A ±J spin glass on the square lattice, repeating every 20 sites

The infinite square lattice consists of the integer points (x, y), with metric R² = x² + y². Spins σ = ±1 have H = −Σ J σσ′, with bonds on the pairs at R² = 1. The couplings have periods (5,0) and (0,4). Counting x from 0 along each row, the rows y = 0 to 3 of a cell are abcde, fghij, klmno, pqrst. Two letters name a bond, which may cross into the next cell. Unless listed, J = 1.

Sample 1: J = −1 on ch, ds, gl, hm.
Sample 2: J = −1 on ab, ae, af, ap, de, di, ds, ej, fk, ij, jo, lm.
Sample 3: J = −1 on ae, ap, bc, cd, ch, et, fg, fj, hi, ij, jo, lq, no, ns, pq, st.
Sample 4: J = −1 on ab, ae, ds, fg, fj, gl, hi, hm, in, ko, mn, mr, no, ot, pq, qr.

Bound each sample's ground-state energy per cell, E₀, over all configurations of the infinite lattice.

Per cell, E = −S + 2W, where S is the sum of the strengths |J|, and W is that sum over the broken (positive) terms. A loop with a negative product of J is frustrated: it must break a bond. If such loops are weighted so that those through each term add to at most its strength, their total weight is at most W. Those tried here repeat no letter, and loops must close in the infinite lattice.

Sample 1 has S = 40. Its shortest candidates have 4 terms (bchg, cdih, cdsr, dets, fglk, hinm), and the best weights give W ≥ 4.
The certificate puts weight 1 on bchg, dets, fglk, hinm. So E₀ ≥ −40 + 2·4 = −32.
Setting σ = +1 on the whole cell breaks ch, ds, gl, hm, so W = 4 and E₀ = −32. A ground state can break terms with spare strength only at zero density, and here these are ab, ae, af, ap, bq, cd, cr, di, ej, fj, ij, jo, ko, kp, lm, lq, mr, no, ns, ot, pq, pt, qr, rs.

Sample 2 has S = 40. Its shortest candidates have 4 terms (aejf, cdih, cdsr, fglk, ghml, lmrq), and the best weights give W ≥ 4.
The certificate puts weight 1 on aejf, cdsr, fglk, lmrq. So E₀ ≥ −40 + 2·4 = −32.
Setting σ = +1 only on a, d, j breaks cd, fj, fk, lm, so W = 4 and E₀ = −32. Strength is spare on ab, ap, bc, bg, bq, ch, de, di, et, gh, hi, hm, ij, in, jo, ko, kp, mn, no, ns, ot, pq, pt, st.

Sample 3 has S = 40. Its shortest candidates have 4 terms (abgf, aetp, bcrq, cdih, cdsr, deji, fglk, hinm, ijon, lmrq, mnsr, nots), and the best weights give W ≥ 7.
The certificate puts weight 1 on aetp, cdsr, deji, fglk, hinm, lmrq, nots. So E₀ ≥ −40 + 2·7 = −26.
Setting σ = +1 only on c, e, j, q, r, s, and reversing all spins with each step of (0,4), breaks cr, de, et, fg, hi, mr, no, so W = 7 and E₀ = −26. Strength is spare on ab, af, bc, bg, bq, ch, fj, gh, jo, ko, kp, pq.

Sample 4 has S = 40. Its shortest candidates have 4 terms (aetp, bcrq, cdih, cdsr, dets, klqp), and the best weights give W ≥ 4.
The certificate puts weight 1 on aetp, bcrq, cdih, klqp. So E₀ ≥ −40 + 2·4 = −32.
Setting σ = −1 only on b, c, g, h, n, q, r, s, t, and reversing all spins with each step of (5,0), breaks cd, et, lq, qr, so W = 4 and E₀ = −32. Strength is spare on ab, af, bg, de, ds, ej, fg, fj, fk, gh, gl, hm, ij, in, jo, ko, lm, mn, mr, no, ns, ot, rs, st.

All this took 0.3 s, with the cell's loops already listed.